Two charged anyons with statistics parameter 3/4 in a trap, between two solvable couplings

Two anyons in a plane gain the phase exp(iπα), α = 3/4, on exchange, and their wavefunction vanishes at contact. They have H = ½(p₁² + p₂² + r₁² + r₂²) + V in oscillator units, with V = 5/r at distance r. E is the lowest level with relative angular momentum α and an unexcited centre of mass.

Bounds are rounded outwards (lower ones down, upper ones up), and λ's fraction of the way between the solvable couplings is rounded down. Relative errors come from the printed numbers.

Write the state as f(r) times the free r^(3/4) exp(−r²/4). On f, H = 11/4 + K + V, and means ⟨…⟩ have the weight r^(5/2) exp(−r²/2). Here Krᵏ = k rᵏ − k(k + 3/2) rᵏ⁻². With V = λ/r and ε = E − 11/4, f = Σcₖrᵏ needs k(k + 3/2)cₖ = λcₖ₋₁ + (k − 2 − ε)cₖ₋₂, with c₀ = 1.

To end at degree 2 the series needs ε = 2, and then c₁ = (2/5)λ, c₂ = −2/7 + (2/35)λ² and c₃ = −(16/315)λ + (4/945)λ³. The largest zero of c₃, λ² = 12, λ ≈ 3.46410, gives the nodeless ground state f ≈ 1 + 1.386r + 0.4000r².

To end at degree 3 the series needs ε = 3, and then c₁ = (2/5)λ, c₂ = −3/7 + (2/35)λ², c₃ = −(86/945)λ + (4/945)λ³ and c₄ = 3/154 − (2/297)λ² + (2/10395)λ⁴. The largest zero of c₄, λ² = 35/2 + √205, λ ≈ 5.64073, gives likewise f ≈ 1 + 2.256r + 1.390r² + 0.2463r³.

ε(λ) is concave, being a minimum of linear functions, and λ = 5 lies at least 0.70563 of the way from 3.46410 to 5.64073, so ε ≥ 2 + 0.70563 ≥ 2.705. The two exact states, used as trial states, give the tangents 2 + 1.5359 × 0.49195 ≤ 2.7556 and 3 − 0.64073 × 0.43161 ≤ 2.7235, whose slopes are their means of 1/r. The chord can be rescaled. Give the first problem 0.31 of the relative kinetic energy and 0.219 of the trap, and the second the rest. They use 3.46410(0.31³ × 0.219)^¼ + 5.64073(0.69³ × 0.781)^¼ ≈ 4.9990 of λ, so ε ≥ (15/4)√(0.31 × 0.219) + (19/4)√(0.69 × 0.781) − 7/4 ≥ 2.7140.

At λ = 5 itself, take ε = 2.67, the best from a scan, and stop at degree 3, working with exact coefficients and rounding only for display:
f ≈ 1 + 2r + 1.0471r² + 0.14042r³
(K + V − 2.67)f ≈ 0.0005307r² + 0.04634r³.
Both are positive, so Barta gives ε ≥ 2.67.
With 3.369 and degree 2:
f ≈ 1 + 2r + 0.94729r²
(K + V − 3.369)f ≈ −0.001571r − 1.297r².
Their signs differ everywhere, so the mean energy is lower and ε ≤ 3.369.

⟨Krᵏ⟩ = 0 and ⟨r⟩ = μ = √2 Γ(9/4)/Γ(7/4) ≈ 1.743416 give ⟨r²⟩ = 7/2, ⟨r³⟩ = (9/2)μ, ⟨r⁴⟩ = 77/4, ⟨r⁵⟩ = (117/4)μ and ⟨r⁶⟩ = 1155/8. So Barta's unrounded f has ⟨f²⟩ ≈ 114.13, mean 2.67 + 0.0489457 and variance 0.0003427. The series ends at degree 4 with one change of sign at λ ≈ 3.814, where the second level is therefore at least 4, and it rises with λ, so Temple subtracts 0.0003427/(4 − 2.7189457).

Against the estimate ε ≈ 2.71875932 from 14 powers:
method | ε | relative error
chord | ≥ 2.705 | 0.51%
rescaled chord | ≥ 2.7140 | 0.18%
series of degree 3 | ≥ 2.67 | 1.8%
Temple | ≥ 2.718678 | 0.0030%
better tangent | ≤ 2.7235 | 0.17%
series of degree 2 | ≤ 3.369 | 24%
mean of Barta's f | ≤ 2.71895 | 0.0070%
Hence 5.468678 ≤ E ≤ 5.46895.